Conserved strings in an Ising model with transverse fields on some sites on a graph of five sites and six bonds

Each site has a spin ½ with Pauli matrices X, Y, Z, and a string is a product of these. Find the lowest eigenvalue E₀, and the next, of
  (a) H = −3Z₁Z₂ − 3Z₁Z₃ − 3Z₂Z₃ − Z₂Z₄ − Z₃Z₄ − Z₄Z₅ − X₃ − X₅
  (b) H = Z₁Z₂ + 3Z₁Z₃ + Z₂Z₃ + 3Z₂Z₄ − Z₃Z₄ − Z₄Z₅ − 3X₁
  (c) H = 3Z₁Z₂ + 3Z₁Z₃ + Z₂Z₃ − 2Z₂Z₄ − 2Z₃Z₄ + Z₄Z₅ − X₂
  (d) H = Z₁Z₂ + Z₁Z₃ + Z₂Z₃ − 2Z₂Z₄ − 2Z₃Z₄ + 3Z₄Z₅ − X₃

Lower bounds are rounded down. Percentages come from the rounded numbers as printed.

(a) A sum Σ aP of mutually anticommuting strings squares to Σ a², so it is at least −√(Σ a²). Splitting the terms into such groups,
  −X₃ − 3Z₁Z₃ ≥ −√(1 + 9) = −√10
  −X₅ − Z₄Z₅ ≥ −√(1 + 1) = −√2
  −3Z₁Z₂ − 3Z₂Z₃ − Z₂Z₄ − Z₃Z₄ ≥ −8 (term by term)
and E₀ ≥ −8 − √2 − √10 ≥ −12.5765.

The independent strings q₁ = Z₁Z₂ and q₂ = Z₁Z₄ commute with each other and with every term, so each can be set to ±1. Since Z₂Z₃ = q₁·Z₁Z₃, Z₃Z₄ = q₂·Z₁Z₃, Z₁Z₂ = q₁, Z₂Z₄ = q₁q₂,
  H = −3q₁ − q₁q₂ + (−3 − 3q₁ − q₂)Z₁Z₃ − X₃ − Z₄Z₅ − X₅.
Here Z₁Z₃ and X₃ anticommute, and Z₄Z₅ and X₅ anticommute, while the two groups commute. In a sector both groups and their product are traceless, so each gives a square root with either sign.

Each row is a sector. Its lowest level is the constant, if any, minus the length of each vector of coefficients.
q₁ q₂ | constant | coefficients of Z₁Z₃, X₃ | coefficients of Z₄Z₅, X₅ | lowest level
+ + | −4 | (−7, −1) | (−1, −1) | −4 − 6√2 ≈ −12.485
+ − | −2 | (−5, −1) | (−1, −1) | −2 − √2 − √26 ≈ −8.513
− + | 4 | (−1, −1) | (−1, −1) | 4 − 2√2 ≈ 1.172
− − | 2 | (1, −1) | (−1, −1) | 2 − 2√2 ≈ −0.828

Each choice of the q's and of the roots' signs holds two states. So E₀ = −4 − 6√2 ≈ −12.4853, with two states. The next level is −4 − 4√2, from a positive root in the row (+ +), and the gap is 2√2 ≈ 2.8284. The first bound was 0.73% too low.

(b) Grouping the terms,
  −3X₁ + 3Z₁Z₃ ≥ −√(9 + 9) = −3√2
  Z₁Z₂ + Z₂Z₃ + 3Z₂Z₄ − Z₃Z₄ − Z₄Z₅ ≥ −7 (term by term)
and E₀ ≥ −7 − 3√2 ≥ −11.2427.

The independent strings q₁ = Z₂Z₃, q₂ = Z₂Z₄ and q₃ = Z₄Z₅ commute with each other and with every term, so each can be set to ±1. Since Z₁Z₃ = q₁·Z₁Z₂, Z₂Z₃ = q₁, Z₂Z₄ = q₂, Z₃Z₄ = q₁q₂, Z₄Z₅ = q₃,
  H = q₁ + 3q₂ − q₁q₂ − q₃ + (1 + 3q₁)Z₁Z₂ − 3X₁.
Here Z₁Z₂ and X₁ anticommute. In a sector their sum is traceless, and gives a square root with either sign.

q₁ q₂ q₃ | constant | coefficients of Z₁Z₂, X₁ | lowest level
+ + + | 2 | (4, −3) | −3
+ + − | 4 | (4, −3) | −1
+ − + | −2 | (4, −3) | −7
+ − − | 0 | (4, −3) | −5
− + + | 2 | (−2, −3) | 2 − √13 ≈ −1.606
− + − | 4 | (−2, −3) | 4 − √13 ≈ 0.394
− − + | −6 | (−2, −3) | −6 − √13 ≈ −9.606
− − − | −4 | (−2, −3) | −4 − √13 ≈ −7.606

Each choice of the q's and of the roots' signs holds two states. So E₀ = −6 − √13 ≈ −9.6056, with two states. The next level is −4 − √13, and the gap is 2. The first bound was 17% too low.

(c) Grouping the terms,
  −X₂ + 3Z₁Z₂ ≥ −√(1 + 9) = −√10
  3Z₁Z₃ + Z₂Z₃ − 2Z₂Z₄ − 2Z₃Z₄ + Z₄Z₅ ≥ −9 (term by term)
and E₀ ≥ −9 − √10 ≥ −12.1623.

The independent strings q₁ = Z₁Z₃, q₂ = Z₁Z₄ and q₃ = Z₄Z₅ commute with each other and with every term, so each can be set to ±1. Since Z₂Z₃ = q₁·Z₁Z₂, Z₂Z₄ = q₂·Z₁Z₂, Z₁Z₃ = q₁, Z₃Z₄ = q₁q₂, Z₄Z₅ = q₃,
  H = 3q₁ − 2q₁q₂ + q₃ + (3 + q₁ − 2q₂)Z₁Z₂ − X₂.
Here Z₁Z₂ and X₂ anticommute. In a sector their sum is traceless, and gives a square root with either sign.

q₁ q₂ q₃ | constant | coefficients of Z₁Z₂, X₂ | lowest level
+ + + | 2 | (2, −1) | 2 − √5 ≈ −0.236
+ + − | 0 | (2, −1) | −√5 ≈ −2.236
+ − + | 6 | (6, −1) | 6 − √37 ≈ −0.083
+ − − | 4 | (6, −1) | 4 − √37 ≈ −2.083
− + + | 0 | (0, −1) | −1
− + − | −2 | (0, −1) | −3
− − + | −4 | (4, −1) | −4 − √17 ≈ −8.123
− − − | −6 | (4, −1) | −6 − √17 ≈ −10.123

Each choice of the q's and of the roots' signs holds two states. So E₀ = −6 − √17 ≈ −10.1231, with two states. The next level is −4 − √17, and the gap is 2. The first bound was 20% too low.

(d) Grouping the terms,
  −X₃ − 2Z₃Z₄ ≥ −√(1 + 4) = −√5
  Z₁Z₂ + Z₁Z₃ + Z₂Z₃ − 2Z₂Z₄ + 3Z₄Z₅ ≥ −8 (term by term)
and E₀ ≥ −8 − √5 ≥ −10.2361.

The independent strings q₁ = Z₁Z₂, q₂ = Z₁Z₄ and q₃ = Z₄Z₅ commute with each other and with every term, so each can be set to ±1. Since Z₂Z₃ = q₁·Z₁Z₃, Z₃Z₄ = q₂·Z₁Z₃, Z₁Z₂ = q₁, Z₂Z₄ = q₁q₂, Z₄Z₅ = q₃,
  H = q₁ − 2q₁q₂ + 3q₃ + (1 + q₁ − 2q₂)Z₁Z₃ − X₃.
Here Z₁Z₃ and X₃ anticommute. In a sector their sum is traceless, and gives a square root with either sign.

q₁ q₂ q₃ | constant | coefficients of Z₁Z₃, X₃ | lowest level
+ + + | 2 | (0, −1) | 1
+ + − | −4 | (0, −1) | −5
+ − + | 6 | (4, −1) | 6 − √17 ≈ 1.877
+ − − | 0 | (4, −1) | −√17 ≈ −4.123
− + + | 4 | (−2, −1) | 4 − √5 ≈ 1.764
− + − | −2 | (−2, −1) | −2 − √5 ≈ −4.236
− − + | 0 | (2, −1) | −√5 ≈ −2.236
− − − | −6 | (2, −1) | −6 − √5 ≈ −8.236

Each choice of the q's and of the roots' signs holds two states. So E₀ = −6 − √5 ≈ −8.2361, with two states. The next level is −5, and the gap is 1 + √5 ≈ 3.2361. The first bound was 24% too low.